Checking a proposed bound for a compass model on a graph of five sites and seven bonds

Each site has a spin ½ with Pauli matrices X, Y, Z, and a string is a product of these. A bound on the lowest eigenvalue E₀ is claimed by adding the numbered lines. Is the proof sound, and is the claim true?
  (a) H = −Y₁Y₂ − Z₁Z₃ − X₁X₄ − X₂X₃ − Z₂Z₄ − Y₃Y₄ − X₄X₅
    (1) −Y₁Y₂ − X₂X₃ − Z₁Z₃ ≥ −1, as when one string is ±1 the rest have mean 0
    (2) −X₁X₄ ≥ −1
    (3) −Z₂Z₄ − Y₃Y₄ − X₄X₅ ≥ −√3, as these anticommute
    Claim: E₀ ≥ −2 − √3
  (b) H = −4X₁X₂ − 4Y₁Y₃ − Z₁Z₄ − 4Z₂Z₃ − Y₂Y₄ − X₃X₄ − X₄X₅
    (1) −4X₁X₂ − 4Z₂Z₃ − 4Y₁Y₃ ≥ −4, as when one string is ±1 the rest have mean 0
    (2) −X₃X₄ ≥ −1
    (3) −Z₁Z₄ − Y₂Y₄ − X₄X₅ ≥ −1, as when one string is ±1 the rest have mean 0
    Claim: E₀ ≥ −6
  (c) H = 3Z₁Z₂ + 3X₁X₃ − Y₁Y₄ + 3Y₂Y₃ − X₂X₄ − Z₃Z₄ + 3X₄X₅
    (1) 3Z₁Z₂ + 3X₁X₃ + 3Y₂Y₃ ≥ −3√3, as these anticommute
    (2) −X₂X₄ ≥ −1
    (3) −Z₃Z₄ − Y₁Y₄ + 3X₄X₅ ≥ −√11, as these anticommute
    Claim: E₀ ≥ −1 − 3√3 − √11

Proved bounds are rounded outwards (lower ones down, upper ones up). Percentages come from the rounded numbers as printed.

(a) Line by line:
(1) (−Y₁Y₂ − X₂X₃ − Z₁Z₃)² = 3, so the minimum is −√3, not −1. It is reached where no one string is ±1.
(2) (−X₁X₄)² = 1, so the minimum is −1.
(3) (−Z₂Z₄ − Y₃Y₄ − X₄X₅)² = 3, so the minimum is −√3.
The left sides add up to H. With line (1) corrected, the argument proves only E₀ ≥ −√3 − 1 − √3 = −1 − 2√3 ≥ −4.4642, against the claimed −2 − √3 ≈ −3.7321.

For an upper bound, start from the uniform mixture with X₂X₃ = X₁X₄ = X₄X₅ = 1. With c = cos θ and s = sin θ, U = exp(iθG/2) has U†PU = cP + i·sPG if P anticommutes with G. Apply U in turn for
  G = Y₁Z₂X₃, c₁ = 15/17, s₁ = −8/17
  G = Z₁X₂Y₃, c₂ = 15/17, s₂ = 8/17
  G = Y₃Z₄X₅, c₃ = 24/25, s₃ = −7/25
  G = Z₂Y₄X₅, c₄ = 12/13, s₄ = 5/13
Only products of the fixed strings have nonzero means in the starting state, so ⟨Y₁Y₂⟩ = −s₁c₄ − c₁s₂s₃s₄ = 1800/3757, ⟨Z₁Z₃⟩ = c₁s₂c₃ = 576/1445, ⟨X₁X₄⟩ = ⟨X₂X₃⟩ = c₁c₂c₃c₄ = 2592/3757, ⟨Z₂Z₄⟩ = c₃s₄ = 24/65, ⟨Y₃Y₄⟩ = −s₃ = 7/25, ⟨X₄X₅⟩ = c₃c₄ = 288/325. This gives ⟨H⟩ = −1800/3757 − 576/1445 − 2592/3757 − 2592/3757 − 24/65 − 7/25 − 288/325 ≤ −3.7929. That is below the claimed bound, so the claim is false.

Hence −4.4642 ≤ E₀ ≤ −3.7929, a gap of 18% of the trial energy's depth below the spectrum's mean (at 0). Numerically (uncertified) E₀ ≈ −3.9147, so the lower bound has 82% of the slack.

(b) Line by line:
(1) (−4X₁X₂ − 4Z₂Z₃ − 4Y₁Y₃)² = 48, so the minimum is −4√3, not −4. It is reached where no one string is ±1.
(2) (−X₃X₄)² = 1, so the minimum is −1.
(3) (−Z₁Z₄ − Y₂Y₄ − X₄X₅)² = 3, so the minimum is −√3, not −1. It is reached where no one string is ±1.
The left sides add up to H. With lines (1) and (3) corrected, the argument proves only E₀ ≥ −4√3 − 1 − √3 = −1 − 5√3 ≥ −9.6603, against the claimed −6.

For an upper bound, take these blocks side by side (unnormalized, with Z = 1 on ↑):
  6|↑↑↑⟩ − 2|↑↑↓⟩ + 3|↑↓↑⟩ − 2|↑↓↓⟩ + 2|↓↑↑⟩ − 3|↓↑↓⟩ + 2|↓↓↑⟩ − 6|↓↓↓⟩ on sites 1, 2 and 3, with ⟨Z₁⟩ = ⟨Y₂⟩ = 0, ⟨X₃⟩ = −36/53, ⟨X₁X₂⟩ = 36/53, ⟨Y₁Y₃⟩ = 28/53, ⟨Z₂Z₃⟩ = 27/53
  |↑↑⟩ − |↑↓⟩ − |↓↑⟩ + |↓↓⟩ on sites 4 and 5, with ⟨X₄⟩ = −1, ⟨Y₄⟩ = ⟨Z₄⟩ = 0, ⟨X₄X₅⟩ = 1
A term's mean is the product of its parts' means in the blocks. This gives ⟨H⟩ = −4·(36/53) − 4·(28/53) − 4·(27/53) − (−36/53)·(−1) − 1 = −453/53 ≤ −8.5471. That is below the claimed bound, so the claim is false.

Hence −9.6603 ≤ E₀ ≤ −8.5471, a gap of 13% of the trial energy's depth below the spectrum's mean (at 0). Numerically E₀ ≈ −9.0554, so the lower bound has 54% of the slack.

(c) Line by line:
(1) (3Z₁Z₂ + 3X₁X₃ + 3Y₂Y₃)² = 27, so the minimum is −3√3.
(2) (−X₂X₄)² = 1, so the minimum is −1.
(3) (−Z₃Z₄ − Y₁Y₄ + 3X₄X₅)² = 11, so the minimum is −√11.
The left sides add up to H. So the proof is sound, and E₀ ≥ −1 − 3√3 − √11 ≥ −9.5128.

For an upper bound, take these blocks side by side:
  2|↑↑↑⟩ − 3|↑↓↑⟩ + 2|↑↓↓⟩ + 2|↓↑↑⟩ − 3|↓↑↓⟩ + 2|↓↓↓⟩ on sites 1, 2 and 3, with ⟨Y₁⟩ = ⟨Z₃⟩ = 0, ⟨X₂⟩ = ⟨X₁X₃⟩ = −12/17, ⟨Z₁Z₂⟩ = −9/17, ⟨Y₂Y₃⟩ = −8/17
  |↑↑⟩ + |↑↓⟩ − |↓↑⟩ − |↓↓⟩ on sites 4 and 5, with ⟨X₄⟩ = ⟨X₄X₅⟩ = −1, ⟨Y₄⟩ = ⟨Z₄⟩ = 0
This gives ⟨H⟩ = 3·(−9/17) + 3·(−12/17) + 3·(−8/17) − (−12/17)·(−1) + 3·(−1) = −150/17 ≤ −8.8235.

Hence −9.5128 ≤ E₀ ≤ −8.8235, a gap of 7.8% of the trial energy's depth below the spectrum's mean (at 0). Numerically E₀ ≈ −8.9435, so the lower bound has 83% of the slack.